Delsarte–Yudin bounds for 37 particles on a circle with the attractive–repulsive power law r² − 3r

N = 37 classical particles lie on the unit circle in ℝ², and r is the chord between two. The energy E sums r² − 3r over all 666 pairs, and E₀ is its minimum. Particles may coincide.

Bounds, including those on the energy's second difference in N, are rounded outwards (lower ones down, upper ones up). Gaps and the slack on the trial come from the printed bounds.

Write r² − 3r as f(t), with t = x·y = 1 − r²/2. For a pair at the angle θ put P_k(t) = cos kθ. By the addition theorem, each structure factor S_k = 1 + (2/37) Σ_pairs P_k(t) is a sum of squares. For h = Σ c_k P_k,
E = 684.5 c₀ − 18.5 h(1) + Σ_pairs (f − h) + 18.5 Σ_(k≥1) c_k S_k,
so E₀ ≥ 684.5 c₀ − 18.5 h(1) if h ≤ f and c₁, c₂, … ≥ 0. Numerically f = −1.82 + 0.546 P₁ + 0.509 P₂ + 0.218 P₃ + 0.121 P₄ + 0.0772 P₅ + 0.0534 P₆ + 0.0392 P₇ + 0.0300 P₈ + … No coefficient with 1 ≤ k ≤ 20 is below −10⁻⁵.

Linear programs find h, and interval arithmetic proves h ≤ f. The dual optimum (uncertified) gives a particle w partners at each contact point t, and its first negative S_k shows the least degree worth trying next.
degree | t (w) with w ≥ 0.01 | f(t) | lower bound | next S_k ≤ −0.002 (k ≤ 37) | seconds
1 | −0.028 (36) | −2.246 | −1496 | S₂ = −35 | 0.05
2 | −1 (12.2), 0.471 (23.8) | −2, −2.028 | −1345 | S₃ = −35 | 0.04
3 | −0.711 (18.3), 0.682 (17.7) | −2.128, −1.756 | −1295.7 | S₄ = −35 | 0.07
4 | −1 (7.4), −0.318 (14.7), 0.787 (14) | −2, −2.235, −1.532 | −1274.5 | S₅ = −35 | 0.06
5 | −0.867 (12.3), −0.011 (12.2), 0.847 (11.5) | −2.063, −2.244, −1.354 | −1263.5 | S₆ = −35 | 0.07
7 | −0.925 (9.2), −0.388 (9.2), 0.371 (9.1), 0.908 (8.5) | −2.036, −2.222, −2.107, −1.103 | −1253.29 | S₈ = −35 | 0.05
9 | −0.951 (7.4), −0.591 (7.4), −0.007 (7.3), 0.576 (7.3), 0.938 (6.6) | −2.024, −2.169, −2.243, −1.915, −0.932 | −1248.98 | S₁₀ = −34 | 0.08
12 | −1 (2.8), …, −0.126 (5.7), 0.346 (5.6), 0.738 (5.6), 0.96 (5) | −2, …, −2.25, −2.123, −1.648, −0.769 | −1246.21 | S₁₃ = −34 | 0.1
37 | −0.996 (2), …, 0.778 (2), 0.873 (2), 0.943 (2), 0.986 (2) | −2.002, …, −1.555, −1.258, −0.899, −0.474 | −1244.026421 | – | 0.2

The best of 300 descents has, numerically, the same distances around every particle, with t from −0.996 to 0.986. Its S_k start 0, 0, 0, 0, 0, 0, 0, 0. Its verified energy gives −1244.026421 ≤ E₀ ≤ −1244.026420. Random positions average −1211.93, so the correlation energy (the amount that the upper bound saves) is 32.10. Relative to the correlation energy, the gap is 785% at degree 1, 315% at 2, 161% at 3, 95% at 4, 61% at 5, 29% at 7, 15% at 9, 6.8% at 12 and under 0.0001% at 37.

A short certificate is exactly
h = −1.83603 + 0.5176 P₁ + 0.4831 P₂ + 0.1941 P₃ + 0.0987 P₄ + 0.0558 P₅ + 0.0331 P₆ + 0.0195 P₇ + 0.0108 P₈ + 0.0047 P₉,
with h ≤ f proved on 28 subintervals. It has h(1) = −0.41863 against f(1) = 0, so E₀ ≥ −1249.02. Its slack on the trial is 4.99. From unrounded values, the S_k supply under 0.1% of that. The table shares out the rest, assigning the trial's pairs to the nearest local minimum of f − h.
t | P₁, P₂, P₃, P₄, P₅, P₆, P₇, P₈, P₉ | f | h | pairs | share of slack
−0.953 | −0.953, 0.816, −0.603, 0.333, −0.032, −0.273, 0.551, −0.778, 0.932 | −2.02308 | −2.02314 | 148 | 3.7%
−0.589 | −0.589, −0.306, 0.95, −0.813, 0.008, 0.804, −0.954, 0.32, 0.577 | −2.17008 | −2.17009 | 111 | 2.3%
−0.006 | −0.006, −1, 0.018, 1, −0.03, −0.999, 0.042, 0.999, −0.054 | −2.24335 | −2.24344 | 148 | 6.6%
0.576 | 0.576, −0.336, −0.964, −0.774, 0.072, 0.857, 0.915, 0.197, −0.688 | −1.91461 | −1.91468 | 111 | 6.8%
0.938 | 0.938, 0.76, 0.487, 0.154, −0.198, −0.525, −0.788, −0.952, −0.999 | −0.93241 | −0.93250 | 148 | 80.6%

The same h gives E₀ ≥ −0.918015N² + 0.209315N for every N.
N | lower | upper
35 | −1117.25 | −1113.00
36 | −1182.22 | −1177.60
37 | −1249.02 | −1244.026420
38 | −1317.66 | −1312.26
39 | −1388.14 | −1382.32
With the best bounds for 37, this puts E₀(38) − 2E₀(37) + E₀(36) between −12 and −1.